Electron capture from hydrogen (n = 3) into F⁸⁺ (n = 17)

An electron in ℝ³ has H = −½Δ − 9/r_A − 1/r_B in atomic units, with A and B fixed R apart. In ξ = (r_A+r_B)/R and η = (r_B−r_A)/R, the level 17vδ of FH⁹⁺ has axial angular momentum m = 2, no node in ξ and 14 nodes in η, and 18wδ has one more in η (the names are those of the united atom). How close do their energies E come for 70 ≤ R ≤ 100?

Bounds are rounded outwards (lower ones down, upper ones up). Percentages and the tables' bounds on the gap come from the printed numbers.

A's n = 17 parabolic state with n₁ = 0, n₂ = 14 has E ≈ −0.1401 − 1/R − 119/(3R²) − 1584/R³, and B's n = 3 state with n₂ = 0 has E ≈ −1/18 − 9/R + 324/R³. To order 1/R these uncertified curves meet at 8/(220/2601) = 94.6, and with all their terms at 86.1. Their combinations have 14 + 0 = 14 or 15 nodes in η.

With E = −2p²/R², 2r_Ar_B(H−E) is the sum of X = −∂(ξ²−1)∂ + 4/(ξ²−1) + p²(ξ²−1) − 10Rξ on ξ > 1 and Y = −∂(1−η²)∂ + 4/(1−η²) + p²(1−η²) − 8Rη on |η| < 1. Both levels use X's lowest eigenvalue α, with Y's 15th or 16th β. Those never coincide, so 17vδ and 18wδ can't cross. As α + β grows with p and vanishes at a level, the level is above a trial energy exactly when α + β > 0 there. On Laguerre and Legendre series, X and Y are diagonal plus a sum of squares. Dropping the squares beyond a cut gives exact floors under α and β, and zeroing the coefficients beyond it gives ceilings.
At R = 84.4 and p = 24.1, 17vδ has α ≤ −759.4 and β ≤ 758.6, so α + β ≤ −0.8, and 18wδ has α ≥ −759.5 and β ≥ 760.7, so α + β ≥ 1.2. In Y, 580.8(1−η²) − 675.2η crests at η = −0.58 with the value 777.0, 18.4 above 17vδ's β ≈ 758.6, so the electron has to tunnel from B to A.

At 84.4, cuts at N Laguerre and L Legendre terms give:
N | L | 17vδ | 18wδ | apart by at least | time
3 | 27 | [−0.380, −0.154] | [−0.377, −0.145] | overlap | 20 ms
3 | 30 | [−0.286, −0.162] | [−0.245, −0.152] | overlap | 20 ms
4 | 33 | [−0.208, −0.162] | [−0.200, −0.157] | overlap | 20 ms
4 | 36 | [−0.1664, −0.1630] | [−0.1631, −0.1615] | overlap | 20 ms
4 | 39 | [−0.16383, −0.16337] | [−0.16285, −0.16245] | 0.00052 | 30 ms
5 | 42 | [−0.163438, −0.163428] | [−0.162513, −0.162503] | 0.000915 | 40 ms

From 70 to 100 the two trade places. The last column has each one's probability (uncertified) of being on B's side of the crest in Y's potential.
R | 17vδ | 18wδ | gap ≤ | on B
70 | [−0.185, −0.184] | [−0.174, −0.173] | 0.012 | 0.67, 0.19
82 | [−0.1664, −0.1663] | [−0.1643, −0.1642] | 0.0022 | 0.86, 0.14
83.5 | [−0.1645, −0.1644] | [−0.1633, −0.1632] | 0.0013 | 0.69, 0.30
84.4 | [−0.1634303, −0.1634302] | [−0.1625050, −0.1625049] | 0.000926 | 0.39, 0.60
85.2 | [−0.1628, −0.1627] | [−0.1617, −0.1616] | 0.0012 | 0.15, 0.84
87 | [−0.1618, −0.1617] | [−0.1596, −0.1595] | 0.0023 | 0.02, 0.97
100 | [−0.157, −0.156] | [−0.146, −0.145] | 0.012 | <0.01, >0.99

A table says nothing between its rows, but the product RE falls as R grows, by the virial theorem. So on a stretch [x, y] the gap is at least (y × 18wδ's floor at y − x × 17vδ's ceiling at x)/y. For instance,
on [93.5, 100], (93.5×0.158 − 100×0.146)/100 ≥ 0.00173;
on [89.8, 93.5], (89.8×0.1604 − 93.5×0.1523)/93.5 ≥ 0.00175;
on [87.7, 89.8], (87.7×0.1613 − 89.8×0.1563)/89.8 ≥ 0.00122;
on [84.46, 84.79], (84.46×0.16337 − 84.79×0.16213)/84.79 ≥ 0.000604;
on [84.13, 84.46], (84.13×0.16369 − 84.46×0.16245)/84.46 ≥ 0.000600;
on [83.74, 84.13], (83.74×0.16412 − 84.13×0.16275)/84.13 ≥ 0.000609;
on [72, 77.7], (72×0.1816 − 77.7×0.1673)/77.7 ≥ 0.000977;
on [70, 72], (70×0.1846 − 72×0.1716)/72 ≥ 0.00787.
16 stretches prove a gap of at least 0.000500, 32 stretches (1.3 s) prove 0.000850, and 65 stretches (3.0 s) prove 0.000910. So the least gap is in [0.000910, 0.000926], which fixes it to 1.8%; its top end is 1.7% of hydrogen's n = 3 binding energy.

The slopes of the two series differ by 8/R² − 79.3/R³ − 5724/R⁴ = 0.000878 at R = 84.4. With that, Landau–Zener theory (no bound) gives even odds of capture in one passage at the radial speed π(0.000926)²/(2 ln 2 × 0.000878) = 0.0022.